Casimir inequalities for the spin-1 Heisenberg sawtooth chain

Each cell n ∈ ℤ has spins aₙ and bₙ of length 1 (ħ = 1), and

H = Σₙ [4 (aₙ·bₙ + bₙ·aₙ₊₁) + 3 aₙ·aₙ₊₁].

Bound the ground-state energy per cell, e, in exact rationals by adding angular momenta.

Bounds and percentage ranges are rounded outwards (lower ends down, upper ends up), but a fraction's decimal after ≈ is rounded to the nearest. The gap and percentages come from the printed bounds.

Averaged over n, let x = ⟨aₙ·bₙ + bₙ·aₙ₊₁⟩/2 and y = ⟨aₙ·aₙ₊₁⟩, so that e = 8x + 3y. A block here is two groups of spins, with one coupling inside each and one between them. The pairs in a group of total length A add up to [A(A + 1) − Σs(s + 1)]/2, and groups of lengths A ≥ B have a scalar product in [−B(A + 1), AB]. A block's lowest level, averaged over its images under the lattice's symmetries, is a linear inequality on the means, and a linear program combines these.

Single bonds give x ≥ −2 and y ≥ −2, so e ≥ −16 − 6 = −22.

Blocks of three spins:
- (a₁ + b₁ + a₂)² ≥ 0 puts its three pairs' sum at or above (0 − 3×2)/2, so 2x + y ≥ −3 (the last optimum had −6).
- With a₁ + a₂ of length 0, 1 or 2, 2 b₁·(a₁ + a₂) + a₁·a₂ is at least 0 − 2 = −2, −4 − 1 = −5 or −6 + 1 = −5, so 4x + y ≥ −5 (was −10).
Then e = 2(2x + y) + (4x + y) ≥ −6 − 5 = −11. An optimal point is x = −1, y = −1. Such blocks of four, five or six gain nothing in x and y alone.

Bring in the uncoupled p = ⟨bₙ·bₙ₊₁⟩, q = ⟨aₙ·bₙ₊₁ + bₙ·aₙ₊₂⟩/2 and r = ⟨aₙ·aₙ₊₂⟩, which must cancel in the end:
- With a₁ + b₁ + b₂ + a₃ of length 0, 1, 2, 3 or 4, 2 a₂·(a₁ + b₁ + b₂ + a₃) + a₁·b₁ + a₁·b₂ + a₁·a₃ + b₁·b₂ + b₁·a₃ + b₂·a₃ is at least −4, −7, −7, −6 or −4, so 6x + 4y + p + 2q + r ≥ −7.
- With a₁ + b₁ and b₂ + a₃ of lengths (0, 0), (0, 1), (0, 2), (1, 0), (1, 1), (1, 2), (2, 0), (2, 1) or (2, 2), −3 (a₁ + b₁)·(b₂ + a₃) + a₁·b₁ + 3 b₂·a₃ is at least −8, −5, 1, −7, −7, −4, −5, −8 or −8, so 4x − 3p − 6q − 3r ≥ −8.
Then e = (15/13)(4x + y) + (6/13)(6x + 4y + p + 2q + r) + (2/13)(4x − 3p − 6q − 3r) ≥ −75/13 − 42/13 − 16/13 = −133/13 ≈ −10.2308. An optimal point is x = −31/26, y = −3/13, p = 1, q = −5/13, r = 11/13.

All two-group blocks of up to six among seven consecutive spins (ordered a₁, b₁, a₂, …), with 9 unknowns, stay at −133/13. The uncoupled p, q and r were picked with hindsight, by trying subsets of the means in this program's certificate.

From above, take products of blocks in which two groups at full length are coupled to their least total spin. The projection theorem gives the moments, and a bond between blocks has their product. Periods of 1, 2, 3 and 4 cells were searched.
- Single spins, repeated every cell: point a₁ up and b₁ down. Then x = −1 and y = 1, so e ≤ −5.
- Pairs, repeated every cell: couple a₁ with b₁ to a singlet, so that ⟨a₁·b₁⟩ = −2. Then x = (−2 + 0)/2 = −1 and y = 0, so e ≤ −8.
- Up to five spins: nothing lower was found.

Numerically, locally translation-invariant density matrices on 7 spins certify e ≥ −9.4461 (0.7 s for the best cluster tried), and a matrix-product state of bond dimension 32 certifies e ≤ −9.4377 (0.6 s). The gap between the rational bounds −133/13 and −8 is 2.23, about 24% of |e| ≈ 9.4377. By the numerical bounds, the rational lower bound's own error is 35 to 36% of that gap.

The matrix-product state has x = −1.2909, y = 0.2964, p = 0.3884, q = −0.0071 and r = −0.0506 (uncertified). Its excess over −133/13 is the sum of each inequality's slack times its multiplier:

inequality | slack | multiplier | product
4x + y ≥ −5 | 0.1328 | 15/13 | 0.1532
6x + 4y + p + 2q + r ≥ −7 | 0.7638 | 6/13 | 0.3525
4x − 3p − 6q − 3r ≥ −8 | 1.8656 | 2/13 | 0.2870

These products, from the rounded means, add up to 0.7927.

With coupling J on the y bonds, e = 8x + Jy. Keep to coupled pairs. Other blocks then matter too:
- a₁·a₂ ≤ 1×1, so y ≤ 1.
- With a₁ + a₂ of length 0, 1 or 2, b₁·(a₁ + a₂) + 2 a₁·a₂ is at least 0 − 4 = −4, −2 − 2 = −4 or −3 + 2 = −1, so x + y ≥ −2.
- a₂·(a₁ + a₃) ≥ −1×(2 + 1), so y ≥ −3/2.

J | optimal x, y | e ≥
0 to 2 | −3/2, 1 | −12 + J
2 to 8 | −1, −1 | −8 − J
8 to 16 | −1/2, −3/2 | −4 − (3/2)J